The vertical singlet–triplet gap of 1,8-naphthalimide, by partitioning

1,8-Naphthalimide, C₁₂H₇NO₂, has the SMILES O=C1NC(=O)c2cccc3cccc1c23, whose order numbers its heavy atoms. It is held planar, with these (y, z) in Å and their images under y → −y: O1 (2.27, −2.84), C2 (1.26, −2.16), N3 (0, −2.77), C6 (−1.24, −0.68), C7 (−2.43, 0.02), C8 (−2.44, 1.43), C9 (−1.25, 2.13), C10 (0, 1.45), C15 (0, 0.02). Hydrogens lie on the outer bisectors, with N–H = 1.01 Å and C–H = 1.09 Å. Ĥ is the Coulomb Hamiltonian of 8 of its 16 valence π electrons (94 electrons in all are frozen) in 8 orbitals: π₅² π₆² π₇² π₈² of Hartree–Fock (RHF) in 6-31G, and the lowest 4 of the 7 virtual π combinations closest to the STO-3G space. Its rounded integrals define a finite-basis problem, not the continuum one. Energies are in mEh, with totals counted from E(RHF) = −662.473 Eh. The Fock levels are π₅ −420 (43% on N3), π₆ −415 (16% each on O1 and O5), π₇ −350 (21% on C10), π₈ −322 (18% each on C14 and C6), π₉ 88 (14% each on C11 and C9), π₁₀ 179 (31% on C15), π₁₁ 193 (12% each on C13 and C7) and π₁₂ 233 (20% each on C2 and C4). Percentages are uncertified weights of orbitals on atoms and, below, of vectors in excitations i → a of the RHF determinant (only the largest are listed). The active orbitals are then relaxed to minimize the mean energy of the two states below (CASSCF), and keep their names.

Bound G = E(triplet) − E(singlet) between the lowest states of each spin in these orbitals (labels in C₂v), from growing sets of perturbatively selected configurations. Bounds are rounded outwards. Widths are taken from the printed bounds; other table entries, intermediate steps and diagnostics use unrounded values.

As an exception, the bounds on G come from the printed bounds on the two energies. The Ritz bound U is rounded up.

Each set starts from the heaviest configuration in its spin's lowest state, as found by an untimed diagonalization. The kept configurations give a Ritz bound U, with residual r. Replacing Ĥ's block among the others by anything smaller gives a lower bound, as a small Schur complement. Two choices are a flat floor q, and a scaled diagonal U + κ(D − U), with D each configuration's mean energy. The best q and κ are found from that whole block, and proved by Cholesky factorizations. For small r, the scaled bound is usually about U − e₂/κ, where e₂ = Σr²/(D − U) is the second-order correction.

The singlet (900 ¹A₁ states) starts from RHF's occupations. Its largest second-order terms are 8.93 (π₇ π₈ → π₉ π₁₀), 5.29 (π₇² → π₁₀²) and 3.93 (π₈² → π₉²). With a residual norm of 185.07 and q = 157, the flat bound is 79.10 − √(77.90² + 185.07²) ≈ −121.7.
kept | ms | U | ‖r‖ | q | flat bound | e₂ | κ | scaled bound | state that limits κ
1 | 180 | 1.3 | 185 | 157 | −121.7 | 54.9 | 0.42 | −93.9 | 21% π₈² → π₉²
5 | 200 | −14.8 | 159 | 159 | −110.4 | 35.4 | 0.50 | −75.7 | 39% π₈ → π₉
20 | 170 | −35.2 | 115 | 161 | −93.4 | 16.2 | 0.53 | −65.0 | 50% π₈ → π₉
67 | 220 | −50.3 | 59.5 | 278 | −63.0 | 3.02 | 0.62 | −55.6 | 4.1% π₅ π₆² → π₉² π₁₁
176 | 190 | −52.7 | 34.8 | 601 | −54.8 | 0.918 | 0.63 | −54.3 | 5.8% π₅ π₆² → π₉² π₁₁
409 | 340 | −53.58 | 15.2 | 666 | −53.94 | 0.152 | 0.72 | −53.81 | 11% π₅ π₆² → π₉² π₁₀
With 176 kept, the scaled bound is 0.55 under the uncertified −53.752, and the flat one 1.0. Plain U − e₂ is no bound: with 5 kept it gives −50.2, above that −53.752.

The triplet (1160 ³A₁ states) starts from π₈ → π₉. Its largest second-order terms are 11.1 (π₆ → π₁₁), 10.2 (π₈ → π₁₂) and 5.08 (π₇² π₈ → π₉ π₁₀²). With a residual norm of 179.57 and q = 168, the flat bound is 156.16 − √(11.84² + 179.57²) > −23.9.
kept | ms | U | ‖r‖ | q | flat bound | e₂ | κ | scaled bound | state that limits κ
1 | 650 | 144.4 | 180 | 168 | −23.9 | 74.1 | 0.17 | 2.6 | 70% π₇ → π₁₀
7 | 360 | 113.8 | 154 | 173 | −14.2 | 37.1 | 0.34 | 34.7 | 69% π₇ → π₁₀
30 | 370 | 99.8 | 127 | 226 | 16.8 | 23.4 | 0.47 | 54.6 | 28% π₆ → π₁₀
80 | 360 | 82.5 | 83.8 | 362 | 55.2 | 8.06 | 0.60 | 68.3 | 4.3% π₅² → π₁₀ π₁₁
220 | 370 | 75.3 | 48.0 | 470 | 68.6 | 2.06 | 0.63 | 71.7 | 6.6% π₅ π₆ π₇ π₈ → π₉² π₁₀ π₁₂
523 | 750 | 73.33 | 22.8 | 490 | 71.95 | 0.403 | 0.71 | 72.73 | 17% π₅² → π₁₀ π₁₁
With 220 kept, the scaled bound is 1.2 under the uncertified 72.894, and the flat one 4.3. Plain U − e₂ is no bound: with 7 kept it gives 76.7, above that 72.894. Ignoring the signs outside the kept 220, as Gershgorin's discs do, would cut κ from 0.63 to −0.25.

Factorizations show that no other symmetry of either spin in this space falls below its bound. Row by row, with the better lower bound, G lies in [1.3, 238.3], [49.5, 189.5], [89.8, 164.8], [118.6, 138.1], [124.4, 129.6] and [126.31, 127.14]. The last is [3.437, 3.460] eV, with a width of 0.66% of the uncertified |G| = 126.6 mEh. In this space the singlet is lower, as row 1 is the first to show.